Four estimates tested against bounds for two electrons on two tetrahedra that share an edge

The bonds ⟨ij⟩ are 1–2, 1–3, 1–4, 2–3, 2–4, 3–4, 3–5, 3–6, 4–5, 4–6, 5–6. An up and a down electron hop with amplitude −t, and have energy U on the same site and V on bonded sites. On which side of the lowest eigenvalue E₀ do the usual estimates from three moments of a state φ fall?
  (a) t = 1; U = 12; V = −4; φ is built from a configuration of lowest energy
  (b) t = 1; U = −2; V = 3; φ is spread over all configurations
  (c) t = 1 on 3–4 and 2 elsewhere; U = −8; V = 2; φ is built from a configuration of lowest energy

Bounds are rounded outwards (lower ones down, upper ones up), while estimates and Ritz values are rounded to the nearest. Percentages come from the rounded numbers as printed.

(a) Let ψ depend on the particles' sites, in the order named. No off-diagonal element is positive, so by Perron–Frobenius some ground state is nonnegative and has every symmetry. Up to the site permutations (1 5 2 6), (1 2) and (3 4), and exchanging the electrons, the amplitudes (with their weights) are ψ₁ on [1,1] (4), ψ₂ on [1,2] (4), ψ₃ on [1,3] (16), ψ₄ on [1,5] (8), ψ₅ on [3,3] (2), ψ₆ on [3,4] (2). The weight w counts the configurations that share an amplitude. H is symmetric for the squared norm Σ wψ², and ⟨H⟩ = Σ wψ(Hψ)/Σ wψ². On the amplitudes, H acts as
  (Hψ)₁ = 12ψ₁ − 2ψ₂ − 4ψ₃
  (Hψ)₂ = −2ψ₁ − 4ψ₂ − 4ψ₃
  (Hψ)₃ = −ψ₁ − ψ₂ − 6ψ₃ − 2ψ₄ − ψ₅ − ψ₆
  (Hψ)₄ = −4ψ₃ − 2ψ₄
  (Hψ)₅ = −8ψ₃ + 12ψ₅ − 2ψ₆
  (Hψ)₆ = −8ψ₃ − 2ψ₅ − 4ψ₆

φ = (0, 1, 0, 0, 0, 0) has Hφ = (−2, −4, −1, 0, 0, 0) and H²φ = (−12, 24, 12, 4, 8, 8). Its means of H, H² and H³ are −16/4, 96/4, −480/4, so its energy is η = −4, with variance σ² = 8 and third central moment κ = 40. In the span of φ and Hφ, the Ritz values are η + y ± √(y² + σ²) with y = κ/(2σ²), here −3/2 ± √(25/4 + 8) ≈ −5.275, 2.275, and φ's squared overlap with the lower state is p = [1 + y/√(y² + σ²)]/2 ≈ 0.831.

For any positive ψ, the lowest level is a weighted average of the entry-by-entry ratios Hψ/ψ, as the overlap of ψ with that nonnegative ground state shows. So the least ratio is a lower bound (Barta), while ⟨H⟩ is an upper bound. ψ = (1, 3, 4, 2, 2, 6) gives Hψ = (−10, −30, −40, −20, −20, −60), and the ratios are all equal, so E₀ = −10.

Set against that enclosure, the estimates from φ (with the Ritz values and p unrounded) are
  Weinstein, η − σ: −6.828, above E₀
  Temple, η − σ²/(β − η) with the upper Ritz value for β: −5.275, above E₀
  Davidson, which multiplies the lower Ritz value's gain on η by 2 − p: −5.490, above E₀
  connected moments, η − σ⁴/κ: −5.600, above E₀
Temple's formula has returned the lower Ritz value, an upper bound: it needs a β that is at most the second level. Weinstein's interval η ± σ always holds some level, but here not the lowest.

(b) Now
  (Hψ)₁ = −2ψ₁ − 2ψ₂ − 4ψ₃
  (Hψ)₂ = −2ψ₁ + 3ψ₂ − 4ψ₃
  (Hψ)₃ = −ψ₁ − ψ₂ + ψ₃ − 2ψ₄ − ψ₅ − ψ₆
  (Hψ)₄ = −4ψ₃ − 2ψ₄
  (Hψ)₅ = −8ψ₃ − 2ψ₅ − 2ψ₆
  (Hψ)₆ = −8ψ₃ − 2ψ₅ + 3ψ₆

φ = (1, 1, 1, 1, 1, 1) has Hφ = (−8, −3, −5, −6, −12, −7) and H²φ = (42, 27, 37, 32, 78, 43). Its means of H, H² and H³ are −210/36, 1366/36, −8638/36, so η = −35/6, with σ² = 47/12 and κ = 1463/54. The Ritz values are −2009/846 ± √(2140369/178929 + 47/12) ≈ −6.360, 1.610, and p ≈ 0.934.

ψ = (23, 13, 19, 17, 46, 26) gives Hψ = (−148, −83, −123, −110, −296, −166), with ratios of about −6.43, −6.38, −6.47, −6.47, −6.43, −6.38. The least gives E₀ ≥ −123/19 ≥ −6.4737, and ⟨H⟩ = (−13616 − 4316 − 37392 − 14960 − 27232 − 8632)/(2116 + 676 + 5776 + 2312 + 4232 + 1352) = −3791/588 ≤ −6.4472.

Hence −6.4737 ≤ E₀ ≤ −6.4472, a gap of 0.60% of the trial energy's depth below the best unsymmetrized configuration (at −2). Numerically (uncertified) E₀ ≈ −6.4474, so the lower bound has over 99% of the slack.

Set against that enclosure, the estimates from φ (with the Ritz values and p unrounded) are
  Weinstein: −7.812, below E₀
  Temple: −6.360, above E₀
  Davidson: −6.394, above E₀
  connected moments: −6.400, above E₀

(c) Now
  (Hψ)₁ = −8ψ₁ − 4ψ₂ − 8ψ₃
  (Hψ)₂ = −4ψ₁ + 2ψ₂ − 8ψ₃
  (Hψ)₃ = −2ψ₁ − 2ψ₂ − ψ₃ − 4ψ₄ − 2ψ₅ − 2ψ₆
  (Hψ)₄ = −8ψ₃ − 4ψ₄
  (Hψ)₅ = −16ψ₃ − 8ψ₅ − 2ψ₆
  (Hψ)₆ = −16ψ₃ − 2ψ₅ + 2ψ₆

φ = (1, 0, 0, 0, 0, 0) has Hφ = (−8, −4, −2, 0, 0, 0) and H²φ = (96, 40, 26, 16, 32, 32). Its means of H, H² and H³ are −32/4, 384/4, −4544/4, so η = −8, with σ² = 32 and κ = 144. The Ritz values are −23/4 ± √(81/16 + 32) ≈ −11.838, 0.338, and p ≈ 0.685.

ψ = (24, 13, 16, 11, 39, 19) gives Hψ = (−372, −198, −250, −172, −606, −296), with ratios of about −15.5, −15.23, −15.625, −15.64, −15.54, −15.58. The least gives E₀ ≥ −172/11 ≥ −15.6364, and ⟨H⟩ = (−35712 − 10296 − 64000 − 15136 − 47268 − 11248)/(2304 + 676 + 4096 + 968 + 3042 + 722) ≤ −15.5538.

Hence −15.6364 ≤ E₀ ≤ −15.5538, a gap of 1.1% of the trial energy's depth below the best unsymmetrized configuration (at −8). Numerically E₀ ≈ −15.5545, so the lower bound has over 99% of the slack.

Set against that enclosure, the estimates from φ (with the Ritz values and p unrounded) are
  Weinstein: −13.657, above E₀
  Temple: −11.838, above E₀
  Davidson: −13.048, above E₀
  connected moments: −15.111, above E₀